A ladder of bounds on the lowest ¹A₁, ³A₁ and ³B₂ levels of He₃⁴⁺ (isosceles triangle with apex angle 45°, R = 1.25 bohr)

Two electrons move in the continuum around fixed nuclei: He(1) and He(3) are each a distance R from He(2), at an angle of 45°, where R = 1.25. In atomic units Ĥ = h₁ + h₂ + 1/r₁₂, with h = −∇²/2 − 2/r_He(1) − 2/r_He(2) − 2/r_He(3). Energies omit the nuclear repulsion, 4/0.9567 + 2·4/1.25 ≈ 10.581. The point group is C2v, with He(1) at (0, 0.48, −0.38), He(2) at (0, 0, 0.77) and He(3) at (0, −0.48, −0.38). In each of the sectors ¹A₁ (totally symmetric), ³A₁ and ³B₂ (transforming like y), the levels are E₀ ≤ E₁ ≤ …, with each multiplet counted once. Enclose E₀.

Bounds are rounded outwards (lower ones and ρ down, upper ones up). Percentage gaps come from the printed numbers.

The simplest bound unites the centres. With the hydrogen-like g_A = −∇²/2 − 6/r_A, h = (1/3)g_He(1) + (1/3)g_He(2) + (1/3)g_He(3), so dropping the repulsion and filling each g's shells gives at least −36 for singlets (1s²) and −22.5 for triplets (1s 2s). The states of h below −1.49 are counted by the eigenvalues above 1 of its Birman–Schwinger kernel. Expanding that in 1518 Sturmians, with a bound on the rest, shows that eigenvalue number 14 is at most 0.944, so there are only 13: 6×a₁ + 3×b₂ + 3×b₁ + a₂. Gaussian orbitals |i⟩ approximate those, and 4×a₁ + 2×b₂ + 2×b₁ + a₂ more allow for correlation. Bounds on their residuals prove h ≥ Σ eᵢ|i⟩⟨i| − 1.49(1 − P), where P projects on all 22. These are the main ones used below, with their radius about the centre of charge, their mean inverse distance from each kind of centre (which shows where they sit) and their e:

orbital | √⟨r²⟩ | ⟨1/r_He(1)⟩ | ⟨1/r_He(2)⟩ | e
1a₁ | 0.785 | 1.61 | 1.15 | −6.353
2a₁ | 1.05 | 1.02 | 1.94 | −4.524
1b₂ | 1.05 | 1.53 | 0.78 | −4.139
3a₁ | 1.9 | 0.73 | 0.61 | −2.528
4a₁ | 1.8 | 0.72 | 0.77 | −2.186
2b₂ | 1.8 | 0.71 | 0.76 | −2.175
5a₁ | 2.3 | 0.55 | 0.64 | −1.890
3b₂ | 2.5 | 0.59 | 0.45 | −1.791

¹A₁ has 10·11/2 (a₁⊗a₁) + 5·6/2 (b₂⊗b₂) + 5·6/2 (b₁⊗b₁) + 2·3/2 (a₂⊗a₂) = 88 configurations. ³A₁ has 10·9/2 (a₁⊗a₁) + 5·4/2 (b₂⊗b₂) + 5·4/2 (b₁⊗b₁) + 2·1/2 (a₂⊗a₂) = 66 configurations. ³B₂ has 10·5 (a₁⊗b₂) + 5·2 (b₁⊗a₂) = 60 configurations. Without repulsion a configuration has its bare energy, the sum of its e. A state with an electron outside P is only known to lie above −6.353 − 1.49 = −7.843, a ceiling on every bound from these orbitals. Bazley's projection restores part of the repulsion: by Cauchy–Schwarz, 1/r₁₂ is at least the operator that is (Q r₁₂ Q)⁻¹ on a set Q of configurations and 0 elsewhere, so that replacement lowers every level.

Alone in Q, a configuration is lifted by 1/⟨r₁₂⟩, which is less than its true ⟨1/r₁₂⟩, while the others stay at their bare energies. The lowest few are:

sector | configuration | bare | ⟨r₁₂⟩ | bare + 1/⟨r₁₂⟩ | ⟨1/r₁₂⟩
¹A₁ | (1a₁)² | −6.353 − 6.353 = −12.706 | 0.9998 | −11.71 | 1.30
¹A₁ | 1a₁ 2a₁ | −6.353 − 4.524 = −10.877 | 1.064 | −9.94 | 1.25
¹A₁ | (2a₁)² | −4.524 − 4.524 = −9.048 | 1.223 | −8.23 | 1.18
¹A₁ | 1a₁ 3a₁ | −6.353 − 2.528 = −8.881 | 1.841 | −8.34 | 0.755
³A₁ | 1a₁ 2a₁ | −6.353 − 4.524 = −10.877 | 1.431 | −10.18 | 0.791
³A₁ | 1a₁ 3a₁ | −6.353 − 2.528 = −8.881 | 1.893 | −8.35 | 0.616
³A₁ | 1a₁ 4a₁ | −6.353 − 2.186 = −8.539 | 1.795 | −7.98 | 0.659
³A₁ | 1a₁ 5a₁ | −6.353 − 1.890 = −8.243 | 2.309 | −7.81 | 0.518
³B₂ | 1a₁ 1b₂ | −6.353 − 4.139 = −10.492 | 1.362 | −9.76 | 0.843
³B₂ | 2a₁ 1b₂ | −4.524 − 4.139 = −8.663 | 1.479 | −7.99 | 0.773
³B₂ | 1a₁ 2b₂ | −6.353 − 2.175 = −8.528 | 1.870 | −7.99 | 0.635
³B₂ | 1a₁ 3b₂ | −6.353 − 1.791 = −8.144 | 2.396 | −7.73 | 0.499

With Q made of all configurations of the lowest orbitals (5.7 s in all), each sector's first two levels are bounded as follows:

orbitals | size of Q in ¹A₁ | E₀ ≥ | E₁ ≥ | size of Q in ³A₁ | E₀ ≥ | E₁ ≥ | size of Q in ³B₂ | E₀ ≥ | E₁ ≥
1 | 1 | −11.706 | −10.877 | 0 | −10.877 | −8.881 | 0 | −10.492 | −8.663
2 | 3 | −11.682 | −9.914 | 1 | −10.178 | −8.881 | 0 | −10.492 | −8.663
3 | 4 | −11.658 | −9.909 | 1 | −10.178 | −8.881 | 2 | −9.757 | −8.528
4 | 5 | −11.653 | −9.909 | 1 | −10.178 | −8.881 | 2 | −9.757 | −8.528
6 | 12 | −11.628 | −9.899 | 6 | −10.161 | −8.352 | 4 | −9.743 | −8.528
9 | 21 | −11.624 | −9.871 | 12 | −10.152 | −8.349 | 10 | −9.738 | −8.144
13 | 34 | −11.618 | −9.866 | 21 | −10.150 | −8.342 | 21 | −9.727 | −7.986
17 | 57 | −11.582 | −9.839 | 40 | −10.132 | −8.316 | 36 | −9.711 | −7.960
22 | 88 | −11.552 | −9.788 | 66 | −10.115 | −8.307 | 60 | −9.687 | −7.953

For a normalized ψ of K symmetrized correlated Gaussians, λ = ⟨Ĥ⟩ is an upper bound and r = (Ĥ − λ)ψ is the residual. If λ < ρ ≤ E₁, then (Ĥ − E₀)(Ĥ − ρ) ≥ 0, which gives Temple's E₀ ≥ λ − ‖r‖²/(ρ − λ). Even with half its kinetic energy, h is certified to stay above −8.5. So with T the electrons' kinetic energy and any s > 0, Ĥ + c ≥ (T + s)/2 for c = 17 + s/2. Dividing the product by Ĥ + c discounts the residual's short wavelengths, and gives the weighted bound E₀ ≥ λ − μ(ρ + c)/(ρ − λ) for a certified μ ≥ 2⟨r|(T + s)⁻¹|r⟩. Both norms are rounded up far enough to cover the rounding of λ.

¹A₁ has ρ = −9.788, s = 2 and c = 18:

K | λ | ‖r‖² | μ | Temple's bound | weighted bound | seconds
4 | −11.410 | 9.37 | 0.196 | −17.19 | −12.403 | 0.06
8 | −11.467 | 5.97 | 0.0632 | −15.03 | −11.777 | 0.1
16 | −11.4887 | 3.29 | 0.0164 | −13.43 | −11.5679 | 0.3
32 | −11.4946 | 1.75 | 0.00263 | −12.53 | −11.5073 | 0.7
64 | −11.49550 | 0.643 | 0.000310 | −11.873 | −11.49700 | 2.2
128 | −11.495607 | 0.287 | 3.03×10⁻⁵ | −11.664 | −11.495753 | 8.0
256 | −11.4956164 | 0.126 | 4.58×10⁻⁶ | −11.5695 | −11.4956385 | 30

In the last row ρ − λ = 1.7076164, so the weighted bound subtracts 4.58×10⁻⁶·8.212/1.7076164 ≤ 0.0000221.

³A₁ has ρ = −8.307, s = 5 and c = 19.5:

K | λ | ‖r‖² | μ | Temple's bound | weighted bound | seconds
4 | −10.000 | 9.77 | 0.163 | −15.78 | −11.078 | 0.06
8 | −10.071 | 7.86 | 0.0595 | −14.53 | −10.449 | 0.1
16 | −10.0943 | 4.06 | 0.0143 | −12.37 | −10.1839 | 0.3
32 | −10.0997 | 2.11 | 0.00254 | −11.28 | −10.1156 | 0.7
64 | −10.10075 | 0.818 | 0.000283 | −10.557 | −10.10252 | 2.3
128 | −10.100861 | 0.342 | 3.11×10⁻⁵ | −10.292 | −10.101056 | 8.1
256 | −10.1008724 | 0.120 | 4.28×10⁻⁶ | −10.1678 | −10.1008992 | 31

In the last row ρ − λ = 1.7938724, so the weighted bound subtracts 4.28×10⁻⁶·11.193/1.7938724 ≤ 0.0000268.

³B₂ has ρ = −7.953, s = 5 and c = 19.5:

K | λ | ‖r‖² | μ | Temple's bound | weighted bound | seconds
4 | −9.572 | 7.98 | 0.151 | −14.51 | −10.649 | 0.06
8 | −9.639 | 6.37 | 0.0589 | −13.42 | −10.043 | 0.1
16 | −9.6636 | 2.58 | 0.0127 | −11.18 | −9.7494 | 0.3
32 | −9.6688 | 1.89 | 0.00216 | −10.78 | −9.6834 | 0.7
64 | −9.66965 | 0.725 | 0.000301 | −10.092 | −9.67168 | 2.3
128 | −9.669773 | 0.289 | 4.23×10⁻⁵ | −9.839 | −9.670058 | 7.8
256 | −9.6697867 | 0.136 | 6.74×10⁻⁶ | −9.7491 | −9.6698321 | 29

In the last row ρ − λ = 1.7167867, so the weighted bound subtracts 6.74×10⁻⁶·11.547/1.7167867 ≤ 0.0000454.

Here are the lower bounds together. In brackets is each one's gap to the best upper bound, relative to the ionization energy (the ion's ground energy, from a separate trial function, less this level's upper bound: −6.351 + 11.495 = 5.144 for ¹A₁, −6.351 + 10.100 = 3.749 for ³A₁, −6.351 + 9.669 = 3.318 for ³B₂).

method | ¹A₁ | ³A₁ | ³B₂
united centres | −36 (476%) | −22.5 (331%) | −22.5 (387%)
bare | −12.706 (24%) | −10.877 (21%) | −10.492 (25%)
Bazley, one configuration | −11.706 (4.1%) | −10.178 (2.1%) | −9.758 (2.7%)
Bazley, 22 orbitals | −11.552 (1.1%) | −10.115 (0.38%) | −9.687 (0.52%)
Temple | −11.5695 (1.4%) | −10.1678 (1.8%) | −9.7491 (2.4%)
weighted | −11.4956385 (0.00043%) | −10.1008992 (0.00071%) | −9.6698321 (0.0014%)
E₀ ∈ | [−11.4956385, −11.4956164] | [−10.1008992, −10.1008724] | [−9.6698321, −9.6697867]

³A₁ − ¹A₁ is in [1.3947172, 1.3947661], and the first row whose bound on ³A₁ proves that order is "bare". ³B₂ − ¹A₁ is in [1.8257843, 1.8258518], and the first row whose bound on ³B₂ proves that order is "bare". Adding at least 10.581 for the centres puts ¹A₁ above −0.915, at least 3.085 above separated ground-state He⁺ + He⁺ + He²⁺ (−2 − 2 = −4). Adding at least 10.581 for the centres puts ³A₁ above 0.480, at least 4.480 above separated ground-state He⁺ + He⁺ + He²⁺. The lowest triplet is ³A₁, as the same methods give ³B₂ ≥ −9.6698321, ³B₁ ≥ −8.749 and at least −7.843 in every other sector. The last trial functions have these means, which are not bounds (Σ runs over the electrons, and equivalent centres are averaged):

state | kinetic energy | r₁₂ | 1/r₁₂ | Σ1/r_He(1) | Σ1/r_He(2)
¹A₁ | 4.391 | 1.12 | 1.122 | 3.064 | 2.376
³A₁ | 5.581 | 1.49 | 0.755 | 2.593 | 3.033
³B₂ | 5.526 | 1.44 | 0.796 | 3.033 | 1.930